A local energy with a node for a well between two plateaus

(a) A particle on the line has H = −d²/dx² + V with V = 2 tanh⁴x + 8 tanh²x + 4 tanh x (ħ²/2m = 1). E₀ < E₁ < … are its levels. Bound the excited level E₁.
(b) As in (a), with V = 4 tanh⁴x + 8 tanh²x + 4 tanh x.

Bounds are rounded outwards (lower ones down, upper ones up). Gaps and percentages come from the rounded numbers as printed.

(a) Put t = tanh x ∈ (−1, 1), so that t′ = 1 − t² and V = 2t⁴ + 8t² + 4t, which tends to 6 on the left and 14 on the right.

Let ξ = P exp(−∫W dx) have one node. States that vanish at ξ's node form a subspace of codimension one, on which Barta's argument works on each side, so E₁ ≥ inf U with U = Hξ/ξ = V + W′ − W² + (2WP′ − P″)/P. W is chosen to cancel the pole, and primes mean d/dx.

Take P = t + 2/5 and W = 9t/5 + 28/25. Then
  2WP′ − P″ = −28t³/5 − 56t²/25 + 28t/5 + 56/25 = (28/5 − 28t²/5)(t + 2/5)
  V + W′ − W² = 2t⁴ + 74t²/25 − 4t/125 + 341/625
  U = 2t⁴ − 66t²/25 − 4t/125 + 3841/625
  U − 131/25 = 2t⁴ − 66t²/25 − 4t/125 + 566/625 = 2(t² − 2/3)² + (2/75)(t − 3/5)² + 8/1125 ≥ 0
so E₁ ≥ 131/25 = 5.24.

Upper bound. The eigenvalues of H on any two-dimensional subspace, its Ritz values, lie above E₀ and E₁ in turn. Take φ = e^(−x) (sech x)^(5/3) and the orthogonal χ = (t + 3/5)φ. Matrix elements are taken as (g, Hh) = ∫(g′h′ + Vgh). Averaging over the normalized φ², (n + 10/3)⟨tⁿ⁺¹⟩ = n⟨tⁿ⁻¹⟩ − 2⟨tⁿ⟩, so ⟨t⟩ = −3/5, ⟨t²⟩ = 33/65, ⟨t³⟩ = −27/65, ⟨t⁴⟩ = 459/1235, ⟨t⁵⟩ = −81/247 and ⟨t⁶⟩ = 1863/6175. Then
  (φ, Hφ) = ⟨2t⁴ + 97t²/9 + 22t/3 + 1⟩ = 918/1235 + 1067/195 − 22/5 + 1 = 2086/741
  (φ, Hχ) = ⟨2t⁵ + 6t⁴/5 + 112t³/9 + 74t²/5 + 56t/15 − 2/5⟩ = −162/247 + 2754/6175 − 336/65 + 2442/325 − 56/25 − 2/5 = −48/95
  (χ, Hχ) = ⟨2t⁶ + 12t⁵/5 + 3562t⁴/225 + 364t³/15 + 716t²/75 − 4t/25 + 4/25⟩ = 3726/6175 − 972/1235 + 13974/2375 − 252/25 + 7876/1625 + 12/125 + 4/25 = 4464/6175
  ‖χ‖² = ⟨t² + 6t/5 + 9/25⟩ = 33/65 − 18/25 + 9/25 = 48/325
The Ritz values solve (E − 2086/741)(E − 93/19) = 624/361, so E₀ ≤ 5713/1482 − √((1541/1482)² + 624/361) < 2.179 and E₁ ≤ 5713/1482 + √((1541/1482)² + 624/361) < 5.532.

So 5.240 ≤ E₁ ≤ 5.532, a gap of 8.1% of the spacing E₁ − E₀ (3.61). Numerically (uncertified) E₁ ≈ 5.5149. On the same scale the lower bound misses it by 7.6%, and the upper by 0.47%.

(b) Put t = tanh x ∈ (−1, 1), so that t′ = 1 − t² and V = 4t⁴ + 8t² + 4t, which tends to 8 on the left and 16 on the right.

Take P = t + 1/3 and W = 2t + 1. Then
  2WP′ − P″ = −6t³ − 2t² + 6t + 2 = (6 − 6t²)(t + 1/3)
  V + W′ − W² = 4t⁴ + 2t² + 1
  U = 4t⁴ − 4t² + 7
  U − 6 = 4t⁴ − 4t² + 1 = 4(t² − 1/2)² ≥ 0
so E₁ ≥ 6.

Upper bound. Take φ = e^(−x) sech²x and the orthogonal χ = (t + 1/2)φ. Averaging over the normalized φ², (n + 4)⟨tⁿ⁺¹⟩ = n⟨tⁿ⁻¹⟩ − 2⟨tⁿ⟩, so ⟨t⟩ = −1/2, ⟨t²⟩ = 2/5, ⟨t³⟩ = −3/10, ⟨t⁴⟩ = 9/35, ⟨t⁵⟩ = −3/14 and ⟨t⁶⟩ = 4/21. Then
  (φ, Hφ) = ⟨4t⁴ + 12t² + 8t + 1⟩ = 36/35 + 24/5 − 4 + 1 = 99/35
  (φ, Hχ) = ⟨4t⁵ + 2t⁴ + 14t³ + 15t² + 3t − 1/2⟩ = −6/7 + 18/35 − 21/5 + 6 − 3/2 − 1/2 = −19/35
  (χ, Hχ) = ⟨4t⁶ + 4t⁵ + 18t⁴ + 24t³ + 7t² − t + 1/4⟩ = 16/21 − 6/7 + 162/35 − 36/5 + 14/5 + 1/2 + 1/4 = 53/60
  ‖χ‖² = ⟨t² + t + 1/4⟩ = 2/5 − 1/2 + 1/4 = 3/20
The Ritz values solve (E − 99/35)(E − 53/9) = 1444/735, so E₀ ≤ 1373/315 − √((482/315)² + 1444/735) < 2.284 and E₁ ≤ 1373/315 + √((482/315)² + 1444/735) < 6.434.

So 6.000 ≤ E₁ ≤ 6.434, a gap of 10% of the spacing E₁ − E₀ (4.32). Numerically (uncertified) E₁ ≈ 6.4149. On the same scale the lower bound misses it by 9.6%, and the upper by 0.44%.